Weighted clusters for the mixed-field Ising antiferromagnet on the trellis lattice, J = (0.4, 0.4, 1), g = 2, h = 0.3

Spins 1/2 with Pauli matrices X, Y, Z sit on the infinite trellis lattice (3³.4²). Its 2D cell has two sites (A1, A2), and A1(1,0) is A1 shifted by (1,0) cells. Each cell's five bonds form three symmetry classes:
class 1, J₁ = 0.4: A1–A1(1,0), A2–A2(1,0) (making chains)
class 2, J₂ = 0.4: A1–A2, A1–A2(1,0) (making chains)
class 3, J₃ = 1: A1–A2(0,1) (making dimers)
H = Σ J ZᵢZⱼ − h Σ Xᵢ − g Σ Zᵢ counts each bond once, with g = 2 and h = 0.3. Bound the ground-state energy per site, e.

Bounds are rounded outwards (lower ones down, upper ones up). Unless stated otherwise, gaps and percentages come from the printed numbers.

Let z₁, z₂, z₃ be the means of ⟨ZZ⟩ over each class, x that of ⟨X⟩ over the sites and m that of ⟨Z⟩ over the sites. Then e = 0.4 z₁ + 0.4 z₂ + 0.5 z₃ − 0.3 x − 2m. A site's X term anticommutes with its half of its bonds plus its Z term, of norm 3.3. Their squares add, so e ≥ −√(0.3² + 3.3²) ≥ −3.3137.

Any state bounds e from above. These repeat a unit along the given cell vectors, perhaps with commuting or disjoint gates on top, so that interval arithmetic can evaluate them on the infinite lattice.
optimized unit | repeated by | e ≤
six unentangled spins | (3,0) (1,−1) | −1.1444
six spins with 15 commuting gates exp(−iθSᶻSᶻ), one a bond, in local axes | (3,0) (1,−1) | −1.1462
one 12-site cluster | (2,1) (2,−2) | −1.1460
one 12-site cluster joined by three 4-site gates | (3,0) (1,−2) | −1.1465

For Anderson's cluster bound, spread one cell's total couplings, 0.8 for z₁, 0.8 for z₂, 1 for z₃, −0.6 for x and −4 for m, over the matching terms in a cluster, to make an operator W. Averaged over its symmetry copies, ⟨W⟩ = 2e in the ground state, so e ≥ λ/2 for its lowest eigenvalue λ. The weights can be tuned, and other terms added with weights that cancel over equivalent places, since neither changes that average. These are four of 34 clusters tried with tuned weights, each the best trade-off of bound and simplicity in its size range, except IV, picked as a weaker contrast:
I, A1 with its five neighbours: A1, A2(0,1), A2, A2(1,0), A1(1,0), A1(−1,0)
II, a class-2 bond with its six neighbours: A1, A2, A1(−1,0), A2(1,0), A1(1,0), A2(−1,0), A1(0,−1), A2(0,1)
III, a class-2 bond with its six neighbours and two further sites: A1, A2, A1(−1,0), A2(1,0), A1(1,0), A2(−1,0), A1(0,−1), A2(0,1), A1(−2,0), A2(2,0)
IV, a class-3 bond with its eight neighbours: A1, A2(0,1), A1(1,0), A1(−1,0), A2(1,1), A2(−1,1), A2, A1(0,1), A2(1,0), A1(−1,1)

The table has certified lower bounds on e, with the number of free weights in brackets. The gap is from a row's best bound to the best trial state's energy, relative to that energy's magnitude, 1.1465.
cluster | sites | bonds by class | equal weights | tuned weights | added pair terms | added three-site terms | gap | seconds
I | 6 | 3+4+1 | −1.9892 | −1.1717 (8) | −1.1641 (20) | −1.1611 (48) | 1.3% | 0.2
II | 8 | 4+5+2 | −1.8392 | −1.1634 (9) | −1.1559 (40) | −1.1537 (168) | 0.63% | 7
III | 10 | 6+7+2 | −1.6905 | −1.1587 (13) | −1.1530 (74) | not run | 0.57% | 7
IV | 10 | 6+8+3 | −1.4634 | −1.1640 (7) | −1.1585 (26) | −1.1553 (114) | 0.77% | 16
On III, tuned weights close 98% of the gap from −1.6905 and added pair terms 1.0%.

Number the sites of III from 1 to 10. Each row's terms share its weight evenly.
for | terms | equal weight | mean in a ground state of that W | tuned weight
z₁ | 1–3, 2–4 | 4/15 | −0.975 | 0.402
z₁ | 1–5, 2–6 | 4/15 | −0.968 | 0.266
z₁ | 3–9, 4–10 | 4/15 | 0.922 | 0.132
z₂ | 1–2 | 4/35 | 0.971 | 0.238
z₂ | 1–4, 2–3 | 8/35 | −0.975 | 0.345
z₂ | 3–6, 4–5 | 8/35 | 0.971 | 0.177
z₂ | 5–10, 6–9 | 8/35 | 0.914 | 0.04
z₃ | 1–8, 2–7 | 1 | −0.984 | 1
x | 1, 2 | −0.12 | 0.167 | −0.361
x | 3, 4 | −0.12 | 0.147 | −0.174
x | 5, 6 | −0.12 | 0.191 | −0.06
x | 7, 8 | −0.12 | 0.069 | 0
x | 9, 10 | −0.12 | 0.361 | −0.005
m | 1, 2 | −0.8 | −0.986 | −1.939
m | 3, 4 | −0.8 | 0.989 | −0.67
m | 5, 6 | −0.8 | 0.981 | −0.308
m | 7, 8 | −0.8 | 0.997 | −0.963
m | 9, 10 | −0.8 | 0.932 | −0.12
Equal weights let m be −0.986 on site 1 but 0.997 on the equivalent site 7. Tuning gives these two terms the weights −0.97 and −0.48, and both means become 0.365 in a mixture of the tuned W's lowest states. With these rounded weights, interval Cholesky factorization proves W ≥ −2.3182, so e ≥ −1.1591. The table's −1.1587 comes from a separate certificate, with the weights tuned to seven decimals.

That optimum still tells apart operators that the lattice makes equivalent. Added terms equalize the sets (a), (b) and (c) in turn, each the best of up to four tried, using eleven of the 61 further free weights.
set | added terms | mean just before its turn | weight
(a) | X₃Z₈, X₄Z₇ | 0.173 | 0.0337
(a) | Z₄X₇, Z₃X₈ | 0.090 | −0.0174
(a) | X₅Z₈, X₆Z₇ | 0.189 | 0.0015
(a) | Z₆X₇, Z₅X₈ | −0.068 | −0.0178
(b) | X₁Z₂, Z₁X₂ | 0.211 | 0.0242
(b) | X₁Z₄, X₂Z₃ | 0.233 | 0.0327
(b) | Z₂X₃, Z₁X₄ | 0.187 | −0.0287
(b) | X₃Z₆, X₄Z₅ | 0.226 | 0.0074
(b) | Z₄X₅, Z₃X₆ | 0.161 | −0.036
(b) | X₅Z₁₀, X₆Z₉ | 0.251 | 0.0031
(b) | Z₆X₉, Z₅X₁₀ | 0.166 | −0.0027
(c) | X₃Z₁₀, X₄Z₉ | 0.260 | −0.0216
(c) | Z₄X₉, Z₃X₁₀ | 0.329 | 0.0143
(c) | X₅Z₆, Z₅X₆ | 0.289 | 0.0073
The 18 earlier weights are now 0.3871, 0.2948, 0.1181, 0.2489, 0.3625, 0.143, 0.0456, 1, −0.3865, −0.1502, −0.0488, 0.0003, −0.0148, −1.9879, −0.6227, −0.3023, −0.9816, −0.1055. With this rounding, W ≥ −2.3118, so e ≥ −1.1559, a gain of 0.0032. With unrounded weights, the three steps bring 53%, 37% and 10% of the gain. The table's −1.1530 comes from a separate certificate, with all 74 free weights tuned to seven decimals.

The best lower bound is the table's entry for III with added pair terms, whose certificate isn't printed. So −1.1530 ≤ e ≤ −1.1465, which is 0.0021 to 0.0086 below the unentangled state's −1.1444. Diagonalizing 12 sites with periods (3,0) (1,−2) gives an uncertified −1.1523.
uncertified mean | optimum of cluster III | best trial state | difference × coefficient in e
z₁ | −0.2185 | −0.2433 | −0.0099
z₂ | −0.1787 | −0.2418 | −0.0252
z₃ | −0.2556 | −0.2740 | −0.0092
x | 0.4269 | 0.3226 | 0.0313
m | 0.3691 | 0.3594 | 0.0194
The last column adds up to 0.0064, which differs from cluster III's gap of 0.0065 owing to rounding.

Retuning cluster III, without added terms, at other values of h gives these bounds, beside some of its uncertified means:
h | e ≥ | x
0.1 | −1.1058 | 0.12
0.5 | −1.2739 | 0.65
0.7 | −1.4131 | 0.73
1.1 | −1.7243 | 0.81
Used as a trial state at another h, the original ground state has energy e + (−x)(h − 0.3), which can't be below that row's bound. Since e ≤ −1.1465, h = 0.5 gives x ≤ (−1.2739 + 1.1465)/(−0.2) ≤ 0.637 and h = 0.1 gives x ≥ (−1.1058 + 1.1465)/0.2 ≥ 0.203.